3-state Potts model on the diamond lattice, with J₁, J₂, J₃ and J₄

The infinite diamond lattice has sites (0,0,0), (1,1,1), repeated with periods (2,2,0), (2,0,2) and (0,2,2), with metric R² = x² + y² + z². Each site has one of 3 colours s, and H = Σ J δ(sᵢ, sⱼ), counting each pair once, with couplings labelled by symmetry class.

class | R² | example | pairs per site
1 | 3 | (0,0,0) to (1,1,1) | 2
2 | 8 | (0,0,0) to (2,2,0) | 6
3 | 11 | (0,0,0) to (−3,1,1) | 6
4 | 16 | (0,0,0) to (4,0,0) | 3

Bound the ground-state energy per site, E₀, for (J₁, J₂, J₃, J₄) = (3, 1, 1, −1), (12, 10, 3, 1) and (8, 2, 2, 1).

With spatial averages P = ⟨δ(sᵢ, sⱼ)⟩, the energy per site is E = 2J₁P₁ + 6J₂P₂ + 6J₃P₃ + 3J₄P₄. An inequality that holds in every state of a small cluster can be averaged over all the cluster's symmetry images. That makes it a linear constraint on these moments in any configuration, periodic or not. Below, a, b, c, … are the values on a cluster's sites, in order, and brackets give the classes of their pairs. Each step adds a constraint that the last optimum violates, and minimizes E again. The steps were picked from a wider search, with the final certificate known.

For (3, 1, 1, −1), E = 6P₁ + 6P₂ + 6P₃ − 3P₄. Term by term, E ≥ −3 at the moments (P₁, P₂, P₃, P₄) = (0, 0, 0, 1).
On the tetrahedron a (3,1,−1), b (2,−2,0), c (0,0,0), d (1,1,1) [cd in class 1; ad, bc in 2; ab, ac, bd in 3], unit weights give ⟨Σ N²⟩ = 4 + 2P₁ + 4P₂ + 6P₃ ≥ 4+1+1, or L₁ = −1 + P₁ + 2P₂ + 3P₃ ≥ 0. Here N is the total weight of the sites of one colour, and 3 integers with a given sum have the least Σ N² when as equal as possible. It was −1 at the last optimum; now linear programming gives E ≥ −1 at (0, 0, 1/3, 1).
On the triangle a (0,0,0), b (4,0,0), c (1,1,1) [ac in 1; bc in 3; ab in 4], weights 1, −1, 1 give ⟨Σ N²⟩ = 3 + 2P₁ − 2P₃ − 2P₄ ≥ 1, or L₂ = 1 + P₁ − P₃ − P₄ ≥ 0. It was −1/3; now E ≥ 0 at (0, 0, 1/3, 2/3).
On a (3,1,−1), b (2,−2,0), c (0,0,0), d (1,1,1), e (2,0,2) [cd, de in 1; ad, bc, be, ce in 2; ab, ac, ae, bd in 3], unit weights give ⟨Σ N²⟩ = 5 + 4P₁ + 8P₂ + 8P₃ ≥ 4+4+1, or L₃ = −1 + P₁ + 2P₂ + 2P₃ ≥ 0. It was −1/3, but (0, 1/2, 0, 1) still reaches 0.
On a (1,−1,−1), b (3,1,−1), c (0,0,0), d (2,2,0), e (3,−1,1), f (1,1,1), g (2,0,2) [ac, bd, cf, df, eg, fg in 1; ab, ae, af, be, bf, cd, cg, dg, ef in 2; ad, ag, bc, bg, ce, de in 3], unit weights give ⟨Σ N²⟩ = 7 + 12P₁ + 18P₂ + 12P₃ ≥ 9+4+4, or L₄ = −5 + 6P₁ + 9P₂ + 6P₃ ≥ 0. It was −1/2; now E ≥ 1/3 at (0, 5/9, 0, 1).
On a (1,−1,−1), b (2,−2,0), c (0,0,0), d (1,1,1), e (2,0,2), with [ab] for δ(a, b), add these lines, whose means follow the arrows:
  2([ab] + [ac] + [cd] + [de]) → 8P₁
  2[ad] + [bc] + [be] + [ce] → 5P₂
  2([ae] + [bd]) → 4P₃
Over 3⁵ states the least sum is 3, so L₅ = −3 + 8P₁ + 5P₂ + 4P₃ ≥ 0. It was −2/9; now E ≥ 3/7 at (1/21, 11/21, 0, 1).
On the sites of L₂, weights −1, 1, 1 give ⟨Σ N²⟩ = 3 − 2P₁ + 2P₃ − 2P₄ ≥ 1, or L₆ = 1 − P₁ + P₃ − P₄ ≥ 0. It was −1/21; now E ≥ 1/2 at (1/24, 1/2, 1/24, 1).
On the octahedron a (1,−1,−1), b (2,−2,0), c (0,0,0), d (3,−1,1), e (1,1,1), f (2,0,2), add:
  2([ab] + [ac] + [bd] + [ce] + [df] + [ef]) → 12P₁
  [ad] + [ae] + [bc] + [bf] + [cf] + [de] → 6P₂
  2([af] + [be] + [cd]) → 6P₃
Over 3⁶ states the least sum is 4, so L₇ = −2 + 6P₁ + 3P₂ + 3P₃ ≥ 0. It was −1/8; now E ≥ 3/5 at (1/15, 7/15, 1/15, 1).
The certificate is E − 3/5 = (2/5)L₄ + (6/5)L₆ + (4/5)L₇ + (9/5)(1 − P₄), in which no term is negative. From above, a search of periodic cells suggests colour 1 at (0,0,0), (1,3,3); colour 2 at (2,2,0), (2,0,2), (0,2,2); otherwise colour 3, with periods (4,0,0), (0,4,0), (0,0,4) (8-site cell). Per cell 1 of 16, 24 of 48, 3 of 48 and 24 of 24 pairs are alike, and the moments are (1/16, 1/2, 1/16, 1), so 3/5 ≤ E₀ ≤ 3/4. The gap, (2/5)·(1/4) + (4/5)·(1/16) = 3/20, comes from L₄ = 1/4 and L₇ = 1/16. The search did not close it.
Relative to the ordering energy (a uniformly random configuration’s energy minus this one’s), 5 − 3/4 = 17/4, the gap went 88%, 41%, 18%, 18%, 9.8%, 7.6%, 5.9%, 3.5%, and dropping one constraint widens it to 9.8% (L₄), 5.9% (L₆) or 5.9% (L₇). The simpler choice of colour 1 where y ≡ 1 mod 4; colour 2 for 3; otherwise colour 3 (4-site cell) has moments (0, 2/3, 0, 1), so the certificate's nonzero term is L₄ = 1, and it lies (2/5)·1 = 2/5 above the lower bound.

For (12, 10, 3, 1), E = 24P₁ + 60P₂ + 18P₃ + 3P₄. With L₁ to L₇, E ≥ 15 at (0, 0, 5/6, 0).
On the regular tetrahedron a (0,0,0), b (−2,2,0), c (−2,0,2), d (0,2,2) [all pairs in class 2], unit weights give ⟨Σ N²⟩ = 4 + 12P₂ ≥ 4+1+1, or L₈ = −1 + 6P₂ ≥ 0. It was −1; now E ≥ 41/2 at (0, 1/6, 7/12, 0).
On the tetrahedron a (0,0,0), b (2,2,0), c (1,1,1), d (2,0,2) [ac, bc, cd in 1; ab, ad, bd in 2], unit weights give ⟨Σ N²⟩ = 4 + 6P₁ + 6P₂ ≥ 4+1+1, or L₉ = −1 + 3P₁ + 3P₂ ≥ 0. It was −1/2; now E ≥ 43/2 at (1/6, 1/6, 5/12, 0).
On the square a (2,−2,0), b (0,0,0), c (4,0,0), d (2,2,0) [ab, ac, bd, cd in 2; ad, bc in 4], unit weights give ⟨Σ N²⟩ = 4 + 8P₂ + 4P₄ ≥ 4+1+1, or L₁₀ = −1 + 4P₂ + 2P₄ ≥ 0. It was −1/3; now E ≥ 22 at (1/6, 1/6, 5/12, 1/6).
On the centred tetrahedron a (0,0,0), b (2,2,0), c (1,1,1), d (2,0,2), e (0,2,2) [ac, bc, cd, ce in 1; ab, ad, ae, bd, be, de in 2], unit weights give ⟨Σ N²⟩ = 5 + 8P₁ + 12P₂ ≥ 4+4+1, or L₁₁ = −1 + 2P₁ + 3P₂ ≥ 0. It was −1/6; now E ≥ 45/2 at (1/4, 1/6, 1/3, 1/6).
On a (2,0,−2), b (1,−1,−1), c (3,1,−1), d (2,−2,0), e (0,0,0), f (4,0,0), g (2,2,0), k (3,−1,1), l (1,1,1), m (2,0,2) [ab, ac, bd, be, cf, cg, dk, el, fk, gl, km, lm in 1; ad, ae, af, ag, bc, bk, bl, ck, cl, de, df, dm, eg, em, fg, fm, gm, kl in 2; ak, al, bf, bg, bm, cd, ce, cm, dl, ek, fl, gk in 3; am, dg, ef in 4], unit weights give ⟨Σ N²⟩ = 10 + 24P₁ + 36P₂ + 24P₃ + 6P₄ ≥ 16+9+9, or L₁₂ = −4 + 4P₁ + 6P₂ + 4P₃ + P₄ ≥ 0. It was −1/2; now E ≥ 24 at (1/4, 1/6, 1/3, 2/3).
The certificate is E − 24 = L₄ + 4L₈ + 3L₁₁ + 3L₁₂. Take colour 1 where 3x − z ≡ 0, 2 mod 12; colour 2 for 4, 6; otherwise colour 3 (12-site cell). Per cell 6 of 24, 12 of 72, 24 of 72 and 24 of 36 pairs are alike, which matches the optimum, so E₀ = 24.
Relative to the ordering energy, 35 − 24 = 11, the gap went 82%, 32%, 23%, 18%, 14%, 0, and dropping one constraint reopens it to 4.5% (L₄), 36% (L₈), 4.5% (L₁₁) or 14% (L₁₂). For general couplings the multipliers are J₃ − 2J₄ on L₄, (2J₂ − J₁)/2 on L₈, J₁ − 3J₃ on L₁₁ and 3J₄ on L₁₂. Varying J₄ alone, the proof holds for 0 ≤ J₄ ≤ 3/2. Below 0 the structure is beaten by colour 1 where 3y + 2z ≡ 0, 3, 5, 8 mod 12; colour 2 for 1, 4, 6, 9; otherwise colour 3 (12-site cell), with moments (1/4, 1/6, 1/3, 7/9). Above 3/2 it is beaten by colour 1 where 2x + z ≡ 0, 1 mod 6; colour 2 for 4, 5; otherwise colour 3 (6-site cell), with moments (1/4, 1/6, 5/12, 1/3).

For (8, 2, 2, 1), E = 16P₁ + 12P₂ + 12P₃ + 3P₄. With L₁ to L₁₂, E ≥ 8 at (0, 2/3, 0, 0).
On a (1,−1,−1), b (0,0,0), c (4,0,0), d (1,1,1) [ab, bd in 1; ad in 2; ac, cd in 3; bc in 4], unit weights give ⟨Σ N²⟩ = 4 + 4P₁ + 2P₂ + 4P₃ + 2P₄ ≥ 4+1+1, or L₁₃ = −1 + 2P₁ + P₂ + 2P₃ + P₄ ≥ 0. It was −1/3; now E ≥ 26/3 at (0, 5/9, 1/9, 2/9).
On a (1,−1,−1), b (3,1,−1), c (2,−2,0), d (0,0,0), e (4,0,0), f (2,2,0), g (3,−1,1), k (1,1,1) [ac, ad, be, bf, cg, dk, eg, fk in 1; ab, ag, ak, bg, bk, cd, ce, df, ef, gk in 2; ae, af, bc, bd, ck, dg, ek, fg in 3; cf, de in 4], unit weights give ⟨Σ N²⟩ = 8 + 16P₁ + 20P₂ + 16P₃ + 4P₄ ≥ 9+9+4, or L₁₄ = −7 + 8P₁ + 10P₂ + 8P₃ + 2P₄ ≥ 0. It was −1/9; now E ≥ 35/4 at (0, 7/12, 1/12, 1/4).
On a (1,−1,−1), b (3,1,−1), c (2,−2,0), d (0,0,0), e (4,0,0), f (2,2,0), g (3,−1,1), k (1,1,1), add:
  3([ac] + [ad] + [be] + [bf] + [cg] + [dk] + [eg] + [fk]) → 24P₁
  2([ab] + [ag] + [ak] + [bg] + [bk] + [gk]) + [cd] + [ce] + [df] + [ef] → 16P₂
  3([ae] + [af] + [bc] + [bd] + [ck] + [dg] + [ek] + [fg]) → 24P₃
  3([cf] + [de]) → 6P₄
Over 3⁸ states the least sum is 14, so L₁₅ = −7 + 12P₁ + 8P₂ + 12P₃ + 3P₄ ≥ 0. It was −7/12; now E ≥ 9 at (0, 1/2, 1/6, 1/3).
The certificate is E − 9 = (6/5)L₁₂ + (3/5)L₁₅ + 4P₁. Take colour 1 where x + y − z ≡ 0, 5 mod 6; colour 2 for 3, 4; otherwise colour 3 (6-site cell). Per cell 0 of 12, 18 of 36, 9 of 36 and 0 of 18 pairs are alike, and the moments are (0, 1/2, 1/4, 0), so E₀ = 9.
Relative to the ordering energy, 43/3 − 9 = 16/3, the gap went 19%, 6.3%, 4.7%, 0, and dropping one constraint reopens it to 4.7% (L₁₅). Dropping just L₁₂ costs nothing. The simpler choice of colour 1 where x + y − z ≡ 0 mod 8; colour 2 for 4; otherwise colour 3 (4-site cell) has moments (0, 3/4, 0, 1/2), so the certificate's nonzero terms are L₁₂ = 1 and L₁₅ = 1/2, and it lies (6/5)·1 + (3/5)·(1/2) = 3/2 above the lower bound.

The searches whose results were kept took 0.3 s, with candidate clusters and inequalities already listed.